Casimir bounds for Fe₁₅ as a polyhedron of 10 triangles, 5 quadrilaterals and 2 pentagons

All 15 sites are Fe³⁺ (s = 5/2). H = Σ J Sᵢ·Sⱼ over 30 bonds (model values, cm⁻¹):
J = 30 on 6–9, 6–15, 7–8, 7–14, 8–10, 9–11, 10–12, 11–13, 12–14, 13–15
J = 20 on 1–2, 1–5, 2–3, 3–4, 4–5, 6–7, 6–8, 7–15, 8–9, 9–10, 10–11, 11–12, 12–13, 13–14, 14–15
J = 10 on 1–15, 2–13, 3–11, 4–9, 5–6
Bound E₀, the lowest of its 4.7×10¹¹ energies, by splitting H into solvable pieces.

Bounds, including those in the coupled state's steps, are rounded outwards (lower ones down, upper ones up). Gaps, the slack and its shares come from the printed numbers.

If H is a sum of pieces, E₀ is at least the sum of their lowest eigenvalues. S(A) sums the spins on the sites A, so S(A)² = Σ s(s+1) + 2Σ Sᵢ·Sⱼ. Two such spins of sizes a and b, coupled to c (written a ⊗ b → c), have S(A)·S(B) = [c(c+1) − a(a+1) − b(b+1)]/2. Images are under the 10 symmetries generated by (1 4)(2 3)(7 8)(9 15)(10 14)(11 13) and (1 5)(2 4)(6 15)(8 14)(9 13)(10 12).

Minimizing each bond, E₀ ≥ −15×20×(5/2)×(5/2 + 1) − 5×10×(5/2)×(5/2 + 1) − 10×30×(5/2)×(5/2 + 1) = −5687.5. That would need S₆·S(5,7,8,9,15) = −5×8.75 = −43.75, below its minimum −33.75.

A star is a site with some of its neighbours. A linear program shares the couplings among stars:
  5 S₆·S(7,8,9,15) ≥ −5×(5/2)×(10 + 1) = −137.5 [5 images]
  15 S₇·S(6,8,14,15) ≥ −15×(5/2)×(10 + 1) = −412.5 [5 images]
  10 S₆·S(5,9,15) ≥ −10×(5/2)×(15/2 + 1) = −212.5; likewise S₉·S(4,6,11), S₁₁·S(3,9,13), S₁₃·S(2,11,15) and S₁₅·S(1,6,13)
  10 S₁·S(2,5) ≥ −10×(5/2)×(5 + 1) = −150; likewise S₂·S(1,3), S₃·S(2,4), S₄·S(3,5) and S₅·S(1,4)
Pairs in several pieces get their full J: 2×10 = 20 on 1–2; 15 + 5 = 20 on 6–7; 2×10 + 2×5 = 30 on 6–9; 2×15 = 30 on 7–8 (and pairs equivalent by symmetry). So E₀ ≥ −5×137.5 − 5×412.5 − 5×212.5 − 5×150 = −4562.5. No weights do better: ⟨Sᵢ·Sⱼ⟩ = −7.5 on 1–2, 6–9, 7–8; −6.25 on 1–15, 6–7 (and images) obeys all such inequalities at this energy. But it makes S(6,7,8)² = 26.25 + 2×(−2×6.25 − 7.5) = −13.75, below its minimum 0.75.

Adding triangles:
  10 S₁·S(2,5,15) ≥ −10×(5/2)×(15/2 + 1) = −212.5; likewise S₂·S(1,3,13), S₃·S(2,4,11), S₄·S(3,5,9) and S₅·S(1,4,6)
  15 S₆·S(9,15) ≥ −15×(5/2)×(5 + 1) = −225; likewise S₉·S(6,11), S₁₁·S(9,13), S₁₃·S(11,15) and S₁₅·S(6,13)
  10 S(6,7,8)² ≥ 10×(1/2)×(3/2) = 7.5; likewise S(7,14,15)², S(8,9,10)², S(10,11,12)² and S(12,13,14)²
  5 S₇·S(8,14) ≥ −5×(5/2)×(5 + 1) = −75; likewise S₈·S(7,10), S₁₀·S(8,12), S₁₂·S(10,14) and S₁₄·S(7,12)
Pairs in several pieces get their full J: 2×10 = 20 on 1–2; 2×15 = 30 on 6–9; 20 + 2×5 = 30 on 7–8 (and pairs equivalent by symmetry). Subtract the squares' s(s+1) terms, 150×8.75 = 1312.5. So E₀ ≥ −5×212.5 − 5×225 + 5×7.5 − 5×75 − 1312.5 = −3837.5. Bicliques such as S(1,6)·S(5,15) gain nothing.

S(A)², S(B)² and S(A)·S(B) commute, so mixed pieces are solvable too, bonded or not:
  4.4 S₆·S(7,8,9,15) + 0.9 S(7,8,9,15)² is least at 5/2 ⊗ 6 → 7/2: 4.4×(−17.5) + 0.9×42 = −39.2 [5 images]
  −1.4 S₆·S(7,11,13,14) + 0.45 S(7,11,13,14)² is least at 5/2 ⊗ 3 → 11/2: −1.4×7.5 + 0.45×12 = −5.1 [10 images]
  11 S₇·S(6,8,14,15) + 2 S(6,8,14,15)² is least at 5/2 ⊗ 6 → 7/2: 11×(−17.5) + 2×42 = −108.5 [5 images]
  −S(7,8)·S(9,11,12) + 1.1 S(7,8)² + 0.15 S(9,11,12)² is least at 0 ⊗ 1/2 → 1/2: 0 + 1.1×0 + 0.15×0.75 = 0.1125 [10 images]
  10 S₁·S(2,5,15) ≥ −10×(5/2)×(15/2 + 1) = −212.5; likewise S₂·S(1,3,13), S₃·S(2,4,11), S₄·S(3,5,9) and S₅·S(1,4,6)
  7.4 S₆·S(9,15) + 1.9 S(9,15)² is least at 5/2 ⊗ 4 → 3/2: 7.4×(−12.5) + 1.9×20 = −54.5 [5 images]
  −4.5 S₆·S₁₀ ≥ −4.5×(5/2)×(5/2) = −28.125; likewise S₆·S₁₄, S₇·S₉, S₇·S₁₃, S₈·S₁₁, S₈·S₁₅, S₉·S₁₂, S₁₀·S₁₃, S₁₁·S₁₄ and S₁₂·S₁₅
  0.2 S₆·S₁₂ ≥ −0.2×(5/2)×(5/2 + 1) = −1.75; likewise S₇·S₁₁, S₈·S₁₃, S₉·S₁₄ and S₁₀·S₁₅
Pairs in several pieces get their full J: 2×10 = 20 on 1–2; 11 + 4.4 + 4 + 1.8 + 0.9 + 0.3 − 1 − 1.4 = 20 on 6–7; 2×7.4 + 2×4.4 + 4 + 2×0.9 + 2×0.3 = 30 on 6–9; 4 + 1.8 + 2×0.9 + 0.3 − 2×1 − 1.4 − 4.5 = 0 on 6–10; 3.8 + 1.8 − 4×1.4 = 0 on 6–11; 2×0.9 + 0.2 − 2×1 = 0 on 6–12; 2×11 + 2×2.2 + 1.8 + 2×0.9 = 30 on 7–8; 4 − 4×1 = 0 on 7–10 (and pairs equivalent by symmetry). Subtract the squares' s(s+1) terms, 121.5×8.75 = 1063.125. So E₀ ≥ −5×39.2 − 10×5.1 − 5×108.5 + 10×0.1125 − 5×212.5 − 5×54.5 − 10×28.125 − 5×1.75 − 1063.125 = −3476.5.

Any state's mean energy bounds E₀ from above. A collinear state with 2, 3, 5, 7, 9, 12, 15 down frustrates 2–3, 6–8, 7–15, 8–10, 10–11, 11–13, 13–14 and gives −8×187.5 − 10×125 − 5×62.5 + 5×125 + 2×187.5 = −2062.5. In a coupled state Sᵢ acts as gᵢS(A) (projection theorem), with g = 1 at first. Joining A to B adds the energy K times the product S(A)·S(B), where K = Σ J gᵢgⱼ over the bonds between them:
  Align S(1,6) to 5: g = 1/2.
  Align S(2,8,15) to 15/2: g = 1/3.
  Align S(3,9,13) to 15/2: g = 1/3.
  Align S(10,14) to 5: g = 1/2.
  S(3,9,13) with S₁₁, 15/2 ⊗ 5/2 → 5: product (30 − 63.75 − 8.75)/2 = −21.25, K = 10×(1/3) + 2×30×(1/3) = 70/3, energy −2975/6; g scales by (63.75 − 21.25)/30 = 17/12 and −5/12.
  S(3,9,11,13) with S₅, 5 ⊗ 5/2 → 15/2: product (63.75 − 30 − 8.75)/2 = 12.5, K = 0, energy 0; g scales by (30 + 12.5)/63.75 = 2/3 and 1/3.
  S(3,5,9,11,13) with S₄, 15/2 ⊗ 5/2 → 5: product (30 − 63.75 − 8.75)/2 = −21.25, K = 20×(17/54) + 20×(1/3) + 10×(17/54) = 145/9, energy −12325/36; g scales by (63.75 − 21.25)/30 = 17/12 and −5/12.
  S(10,14) with S₁₂, 5 ⊗ 5/2 → 5/2: product (8.75 − 30 − 8.75)/2 = −15, K = 2×30×(1/2) = 30, energy −450; g scales by (30 − 15)/8.75 = 12/7 and −5/7.
  S(1,6) with S(10,12,14), 5 ⊗ 5/2 → 15/2: product (63.75 − 30 − 8.75)/2 = 12.5, K = 0, energy 0; g scales by (30 + 12.5)/63.75 = 2/3 and 1/3.
  S(3,4,5,9,11,13) with S₇, 5 ⊗ 5/2 → 15/2: product (63.75 − 30 − 8.75)/2 = 12.5, K = 0, energy 0; g scales by (30 + 12.5)/63.75 = 2/3 and 1/3.
  S(1,6,10,12,14) with S(3,4,5,7,9,11,13), 15/2 ⊗ 15/2 → 8: product (72 − 63.75 − 63.75)/2 = −27.75, K > 12.9330, energy < −358.89; g scales by 1/2 and 1/2.
  S(1,3…7,9…14) with S(2,8,15), 8 ⊗ 15/2 → 1/2: product (0.75 − 72 − 63.75)/2 = −67.5, K > 13.5675, energy < −915.80.
So E₀ ≤ −2975/6 − 12325/36 − 450 − 358.89 − 915.80 < −2562.8, with S = 1/2.

method | certified E₀ | relative gap to −3067.6
30 bonds | ≥ −5687.5 | 85%
+ 205 stars | ≥ −4562.5 | 49%
+ 10 triangles | ≥ −3837.5 | 25%
+ 15 bicliques | ≥ −3837.5 | 25%
55 pieces as above | ≥ −3476.5 | 13%
best mixed pieces found on pairs, ≤ 6 connected sites, stars or bicliques (0.2 s) | ≥ −3357.8 | 9.5%
SDP, ⟨O†O⟩ ≥ 0 for O linear in the spins (15 moments, <0.1 s) | ≥ −3809.9 | 24%
SDP, O quadratic (618 moments, 0.9 s) | ≥ −3124.6 | 1.9%
collinear | ≤ −2062.5 | 33%
coupled | ≤ −2562.8 | 16%
matrix-product state (80 multiplets kept, S = 1/2, 5 s) | ≤ −3067.6 | 0

Uncertified ⟨Sᵢ·Sⱼ⟩, averaged over images, in the matrix-product state (coupled state in brackets): −5.98 (−4.76) on 1–2, −6.17 (−4.76) on 1–15, −2.05 (−1.95) on 6–7, −5.76 (−4.80) on 6–9, −5.92 (−4.92) on 7–8. The last split's slack, −3067.6 + 3476.5 = 408.9, divides among its pieces by how far their means in that state (from unrounded correlations) exceed their minima:
piece | mean | minimum | share with images
10 S₁·S(2,5,15) | −181.3 | −212.5 | 38%
−4.5 S₆·S₁₀ | −21.2 | −28.125 | 17%
7.4 S₆·S(9,15) + 1.9 S(9,15)² | −44.8 | −54.5 | 12%
11 S₇·S(6,8,14,15) + 2 S(6,8,14,15)² | −99.4 | −108.5 | 11%
−S(7,8)·S(9,11,12) + 1.1 S(7,8)² + 0.15 S(9,11,12)² | 3.9 | 0.1125 | 9%
−1.4 S₆·S(7,11,13,14) + 0.45 S(7,11,13,14)² | −2.4 | −5.1 | 7%
4.4 S₆·S(7,8,9,15) + 0.9 S(7,8,9,15)² | −34.9 | −39.2 | 5%
0.2 S₆·S₁₂ | −1.2 | −1.75 | 1%